Li²⁺ in a spherical cavity with a screening cloud: Temple and Lehmann bounds

In atomic units, H = −½∇² − 3/r + 6 − 8r² acts in the 3D continuum region r < 0.5, with ψ = 0 at r = 0.5. The terms after the first two are the potential of a uniform cloud of charge −2 that fills the ball. Enclose E, the lowest level with ℓ = 0. Levels are counted within that sector.

Bounds, including intermediate ones, are rounded outwards (lower ones down, upper ones up). Gaps and percentages come from the printed numbers.

If E < ρ ≤ E₂, the second level, then (H − E)(H − ρ) ≥ 0. That gives Temple's E ≥ ⟨H⟩ − variance/(ρ − ⟨H⟩) whenever ⟨H⟩ < ρ. The terms 6 − 8r² are at least 4. Removing the wall at r = 0.5 lowers every level, to the Coulomb level n = 2, so E₂ ≥ −3²/(2·2²) + 4 = 2.875. A share 0.24 of the kinetic energy holds −3/r above its level n = 1, −4.5/0.24. The other 0.76 sees the empty cavity, whose second level exceeds 78.95, so E₂ ≥ 0.76·78.95 − 4.5/0.24 + 4 ≥ 45.25. The tangent 3/r ≤ (3/32)/r² + 24 turns the empty cavity's Bessel order 1/2 into 1/4. That function's second positive zero exceeds 5.906, so E₂ ≥ 5.906²/0.5 − 24 + 4 ≥ 49.76. Rounding down, take ρ = 49.

Put r = ½x and write the radial function as f(x). On 0 < x < 1,
  Hf = [−2x f″ − 4f′ − (6 − 6x + 2x³)f]/x.
The measure is x² dx, and f needs f(1) = 0. The first three basis functions are
  f₁ = 1 − x,  Hf₁ = −2/x + 12 − 6x − 2x² + 2x³
  f₂ = x − x²,  Hf₂ = −4/x + 6 + 12x − 6x² − 2x³ + 2x⁴
  f₃ = x² − x³,  Hf₃ = −12 + 18x + 12x² − 6x³ − 2x⁴ + 2x⁵
i, j | ⟨fᵢ, fⱼ⟩ | ⟨fᵢ, Hfⱼ⟩ | ⟨Hfᵢ, Hfⱼ⟩
1, 1 | 1/30 | 73/210 | 415/63
1, 2 | 1/60 | 31/140 | 5437/630
2, 2 | 1/105 | 68/315 | 51937/3465
1, 3 | 1/105 | 47/315 | 28639/3465
2, 3 | 1/168 | 109/630 | 5029/330
3, 3 | 1/252 | 431/2772 | 92397/5005

Alone, f₁ has ⟨H⟩ = 73/7 ≈ 10.429 and variance 88.86. Subtracting 88.86/38.57 ≈ 2.304 gives E ≥ 8.12.
The 2×2 secular equation 21ε² − 1654ε + 13765 = 0 has roots 9.4580 and 69.304 (rounded up), so E ≤ 9.4580. Lehmann's vector, which maximizes the Temple bound, is near
  f = 121f₁ − 61f₂ = 121 − 182x + 61x²,
  Hf = 2/x + 1086 − 1458x + 124x² + 364x³ − 122x⁴,
with ⟨H⟩ = 826568/87393 ≈ 9.458057 and variance 0.008252. Subtracting 0.008252/39.54 ≈ 0.000209 gives E ≥ 9.457848.
The 3×3 secular equation ε³ − 261.061ε² + 14833.8ε − 117791 ≈ 0 has roots 9.4580, 67.734 and 183.87 (rounded up), so E ≤ 9.4580. Lehmann's vector is near
  f = 236f₁ − 120f₂ + f₃ = 236 − 356x + 121x² − x³,
  Hf = 8/x + 2100 − 2838x + 260x² + 706x³ − 242x⁴ + 2x⁵,
with ⟨H⟩ ≈ 9.45802395 and variance 0.0054957. Subtracting 0.0054957/39.542 ≈ 0.00013898 gives E ≥ 9.457884.

More polynomials close the gap, which is given relative to Δ = E₂ − E ≈ 55.7:
functions | Ritz upper | Temple with Ritz's vector | Lehmann lower | gap/Δ | seconds
1 | 10.5 | 8.1 | 8.1 | 0.043 | 0.002
2 | 9.45800 | 9.45768 | 9.45786 | 2.5e-6 | 0.002
3 | 9.457978 | 9.457787 | 9.457894 | 1.5e-6 | 0.003
4 | 9.457969 | 9.457948 | 9.457957 | 2.2e-7 | 0.004
6 | 9.45796796165 | 9.45796796028 | 9.45796796104 | 1.1e-11 | 0.006

The lower bound that each floor gives, with three functions (the last is min Hψ/ψ for a polynomial with one node):
floor | ρ | Lehmann
free atom | 2.875 | no bound
shared kinetic energy | 45.25 | 9.4578769
inverse-square tangent | 49.76 | 9.4578982
local energy | 65.1 | 9.4579624
At ρ = 49, raising the lower bound from 9.457894 to 9.45796796104 closes 88% of the 3-function gap.

The sector's lowest level of H + g/r is concave in g, with slope ⟨1/r⟩. Local-energy bounds put it above 14.98 at g = 1, above 3.56 at g = −1 and below 9.46 at g = 0. The two chords give 5.52 ≤ ⟨1/r⟩ ≤ 5.90.